Nucleation of superconductivity in a film in a stepped magnetic field

The linearized Ginzburg–Landau operator H = −∂²/∂x² + (−i∂/∂y − A(x))² acts in the continuum strip, with ∂ψ/∂x = ½ψ at x = 0 and ∂ψ/∂x = 0 at x = 3. The field B = A′ is 0 for 0 < x < 1.5 and 1 for 1.5 < x < 3, and A(0) = 0. Enclose E, the bottom of the spectrum.

Bounds are rounded outwards (lower ones down, upper ones up), and the least values of G and the parabolas' minima are rounded down. Gaps come from the printed numbers.

Here A = 0 and x − 1.5 in turn. For ψ = e^(iky)f(x), the potential for f is (A − k)², with lowest level E(k).

From above, take f = 33 + 16x − 4x² on 0 < x < 3.
x | ∫f² | ∫f′² | ∫Af² | ∫A²f²
0 to 1.5 | 13374/5 | 168 | 0 | 0
1.5 to 3 | 17289/5 | 24 | 101601/40 | 699273/280
The best k is ⟨A⟩ ≈ 0.41418, with energy 0.0313 + 0.4072 − 0.1715 + 0.0888 (the last from the boundary), so E ≤ 0.356.

At k = 0.4, for any continuous F, expanding ∫(f′ + Ff)² ≥ 0 bounds E(k) by the least of G = F′ − F² + (A − 0.4)².
x | F | G | least
0 to 0.25 | −0.5 + 0.36x | 0.27 + 0.36x − 0.1296x² | 0.270
0.25 to 0.5 | −0.48 + 0.28x | 0.2096 + 0.2688x − 0.0784x² | 0.271
0.5 to 0.75 | −0.46 + 0.24x | 0.1884 + 0.2208x − 0.0576x² | 0.284
0.75 to 1 | −0.43 + 0.2x | 0.1751 + 0.172x − 0.04x² | 0.281
1 to 1.25 | −0.43 + 0.2x | 0.1751 + 0.172x − 0.04x² | 0.307
1.25 to 1.5 | −0.38 + 0.16x | 0.1756 + 0.1216x − 0.0256x² | 0.287
1.5 to 1.75 | −0.56 + 0.28x | 3.5764 − 3.4864x + 0.9216x² | 0.297
1.75 to 2 | −0.56 + 0.28x | 3.5764 − 3.4864x + 0.9216x² | 0.279
2 to 2.25 | −0.56 + 0.28x | 3.5764 − 3.4864x + 0.9216x² | 0.290
2.25 to 2.5 | −0.29 + 0.16x | 3.6859 − 3.7072x + 0.9744x² | 0.277
2.5 to 2.75 | 0.21 − 0.04x | 3.5259 − 3.7832x + 0.9984x² | 0.307
2.75 to 3 | 1.31 − 0.44x | 1.4539 − 2.6472x + 0.8064x² | 0.272
The boundary terms have the right sign, as F(0) = −0.5 ≥ −0.5 and F(3) = −0.01 ≤ 0, so E(0.4) ≥ 0.270, against an uncertified estimate of 0.353.

A ranges from 0 to 1.5, and beyond those k the potential only rises. In between, E(k) − k² is a minimum of functions linear in k, so it's concave and lies above its chords. Fine step potentials bound E(k) at each node:
k | E(k) ≥ | parabola below E back to the last node (rounded) | its minimum
0 | 0.428 | – | –
0.3 | 0.355 | k² − 0.5433k + 0.4280 | 0.354 at 0.27
0.42 | 0.353 | k² − 0.7367k + 0.4860 | 0.350 at 0.37
0.6 | 0.373 | k² − 0.9089k + 0.5583 | 0.351 at 0.45
1.5 | 0.945 | k² − 1.4644k + 0.8917 | 0.355 at 0.73
The weakest stretch, 0.3 to 0.42, gives E ≥ 0.350.

Finite elements at k = 0.378 give E ≤ 0.352315. Adding nodes where the bound is weakest, with each E(k) bounded to five places:
nodes | weakest k | lower | gap/max abs(B) | seconds
2 | 0.58 | 0.09 | 0.26 | 0.07
4 | 0.42 | 0.340 | 0.012 | 0.1
7 | 0.39 | 0.35201 | 3.1e-4 | 0.2
10 | 0.38 | 0.352271 | 4.4e-5 | 0.2
With 10 nodes, the parabolas stay above the unrounded upper bound outside [0.36, 0.39], so any minimizing k lies there.

At k = 0.378, ⟨x⟩ ≈ 1.57, ⟨(A − k)²⟩ ≈ 0.220 and E″ ≈ 0.92, and the regions hold 0.4620 and 0.5380 of the state (uncertified).